Weighted clusters for the transverse-field Ising ferromagnet on the triangle-decorated face-centred cubic lattice, J = (−1, −1), h = 4

Spins 1/2 with Pauli matrices X, Y, Z sit on the infinite face-centred cubic lattice with an extra site joined to both ends of every bond. Its 3D cell has seven sites (A, B1 to B6), and A(1,0,0) is A shifted by (1,0,0) cells. Each cell's 18 bonds form two symmetry classes:
class 1, J₁ = −1: A–A(1,0,0), A–A(0,1,0), A–A(0,0,1), A–A(1,−1,0), A–A(1,0,1), A–A(0,1,1) (original bonds, making a connected net)
class 2, J₂ = −1: A–B1, A–B1(0,−1,−1), A–B2, A–B2(0,−1,0), A–B3, A–B3(−1,0,−1), A–B4, A–B4(−1,1,0), A–B5, A–B5(0,0,1), A–B6, A–B6(1,0,0) (making a connected net)
H = Σ J ZᵢZⱼ − h Σ Xᵢ counts each bond once, with h = 4. Bound the ground-state energy per site, e.

Bounds are rounded outwards (lower ones down, upper ones up). Gaps and percentages come from the printed numbers.

Let z₁, z₂ be the means of ⟨ZZ⟩ over each class and x(A), x(B) those of ⟨X⟩ over each letter's sites. Then e = −(6/7)z₁ − (12/7)z₂ − (4/7)x(A) − (24/7)x(B). A site's X term anticommutes with its half of its bonds, of norm 12 at an A site and 1 at a B site. Their squares add, so e ≥ −(1/7)√(4² + 12²) − (6/7)√(4² + 1²) ≥ −5.3412.

Any state bounds e from above. These repeat a unit along the given cell vectors, perhaps with commuting or disjoint gates on top, so that interval arithmetic can evaluate them on the infinite lattice.
optimized unit | repeated by | e ≤
seven unentangled spins | (1,0,0) (0,1,0) (0,0,1) | −4.7561
seven spins with 18 commuting gates exp(−iθSᶻSᶻ), one a bond, in local axes | (1,0,0) (0,1,0) (0,0,1) | −4.7579
one 14-site cluster | (1,0,0) (1,−1,1) (0,1,1) | −4.7571
one 14-site cluster joined by two 4-site gates | (1,0,0) (1,−1,1) (0,1,1) | −4.7576

For Anderson's cluster bound, spread one cell's total couplings, −6 for z₁, −12 for z₂, −4 for x(A) and −24 for x(B), over the matching terms in a cluster, to make an operator W. Averaged over its symmetry copies, ⟨W⟩ = 7e in the ground state, so e ≥ λ/7 for its lowest eigenvalue λ. The weights can be tuned, and other terms added with weights that cancel over equivalent places, since neither changes that average. These are six of 50 clusters tried with tuned weights, each the best trade-off of bound and simplicity in its size range, except II, picked as a weaker contrast:
I, a triangle with two of its 40 neighbours: A, B1, A(0,1,1), A(0,0,1), A(−1,1,0)
II, a class-2 bond with three of its 23 neighbours: A, B1, B1(0,−1,−1), A(1,0,0), A(−1,0,0)
III, a class-1 triangle with four of its 55 neighbours: A, A(1,0,0), A(0,0,−1), A(0,1,0), B2, B1(0,0,−1), B4(0,1,0)
IV, a class-1 square with four of its 70 neighbours: A, A(1,0,0), A(1,1,1), A(0,1,1), B1, B1(1,0,0), B6(1,0,0), B6(1,1,1)
V, a class-1 triangle with seven of its 55 neighbours: A, A(1,0,0), A(0,0,−1), A(0,1,0), A(1,−1,0), A(0,−1,−1), A(1,−1,−1), B5, B3(0,0,−1), B6(1,0,0)
VI, a class-1 square with ten of its 70 neighbours: A, A(1,0,0), A(1,1,1), A(0,1,1), A(0,1,0), A(1,0,1), B2, B3, B3(0,1,0), B4(0,1,0), B2(1,0,1), B4(0,1,1), B5(1,0,1), B5(0,1,1)

The table has certified lower bounds on e, with the number of free weights in brackets. The gap is from a row's best bound to the best trial state's energy, relative to that energy's magnitude, 4.7579.
cluster | sites | bonds by class | equal weights | tuned weights | added pair terms | added three-site terms | gap | seconds
I | 5 | 5+2 | −4.7826 | −4.7709 (2) | −4.7695 (4) | −4.7692 (6) | 0.24% | 0.1
II | 5 | 2+2 | −4.8137 | −4.7899 (1) | none free | none free | 0.67% | 0.1
III | 7 | 6+6 | −4.7697 | −4.7658 (3) | −4.7658 (7) | −4.7657 (21) | 0.16% | 0.4
IV | 8 | 4+8 | −4.7684 | none free | none free | none free | 0.22% | <0.1
V | 10 | 15+6 | −4.7751 | −4.7636 (5) | −4.7625 (17) | −4.7622 (73) | 0.090% | 9
VI | 14 | 12+16 | −4.7629 | −4.7621 (3) | −4.7612 (16) | not run | 0.069% | 20
On VI, tuned weights close 16% of the gap from −4.7629 and added pair terms 18%.

Number the sites of I from 1 to 5. Each row's terms share its weight evenly.
for | terms | equal weight | mean in a ground state of that W | tuned weight
z₁ | 1–3 | −1.2 | 0.946 | −1.6
z₁ | 1–4, 1–5, 3–4, 3–5 | −4.8 | 0.883 | −4.4
z₂ | 1–2, 2–3 | −12 | 0.433 | −12
x(A) | 1, 3 | −2 | 0.244 | −3
x(A) | 4, 5 | −2 | 0.431 | −1
x(B) | 2 | −24 | 0.898 | −24
Equal weights let x(A) be 0.244 on site 1 but 0.431 on the equivalent site 4. Tuning gives these two terms the weights −1.5 and −0.50, and both means become 0.299 in a mixture of the tuned W's lowest states. With these rounded weights, interval Cholesky factorization proves W ≥ −33.3964, so e ≥ −4.7710. The table's −4.7709 comes from a separate certificate, with the weights tuned to seven decimals.

The best lower bound is the table's entry for VI with added pair terms, whose certificate isn't printed. So −4.7612 ≤ e ≤ −4.7579. Quantum Monte Carlo on 1512 sites at temperature 1/10 gives an uncertified −4.7587 ± 0.0012.
uncertified mean | optimum of cluster VI | best trial state | difference × coefficient in e
z₁ | 0.9350 | 0.9428 | −0.0067
z₂ | 0.4259 | 0.4258 | 0.0002
x(A) | 0.2508 | 0.2366 | 0.0081
x(B) | 0.9002 | 0.8997 | 0.0017
The last column adds up to 0.0033, which is cluster VI's gap.

Retuning cluster V, without added terms, at other values of h gives these bounds, beside its uncertified means:
h | e ≥ | z₁ | z₂ | x(A) | x(B)
1 | −2.7771 | 1.00 | 0.89 | 0.04 | 0.45
2 | −3.2965 | 0.99 | 0.70 | 0.10 | 0.71
3 | −3.9854 | 0.97 | 0.54 | 0.18 | 0.84
5 | −5.5946 | 0.88 | 0.34 | 0.35 | 0.93
6 | −6.4626 | 0.80 | 0.28 | 0.45 | 0.96
8 | −8.2844 | 0.57 | 0.18 | 0.68 | 0.98
Used as a trial state at another h, the original ground state has energy e + (−(1/7)x(A) − (6/7)x(B))(h − 4), which can't be below that row's bound. Since e ≤ −4.7579, h = 5 gives (1/7)x(A) + (6/7)x(B) ≤ (−5.5946 + 4.7579)/(−1) ≤ 0.837 and h = 3 gives (1/7)x(A) + (6/7)x(B) ≥ (−3.9854 + 4.7579)/1 ≥ 0.772.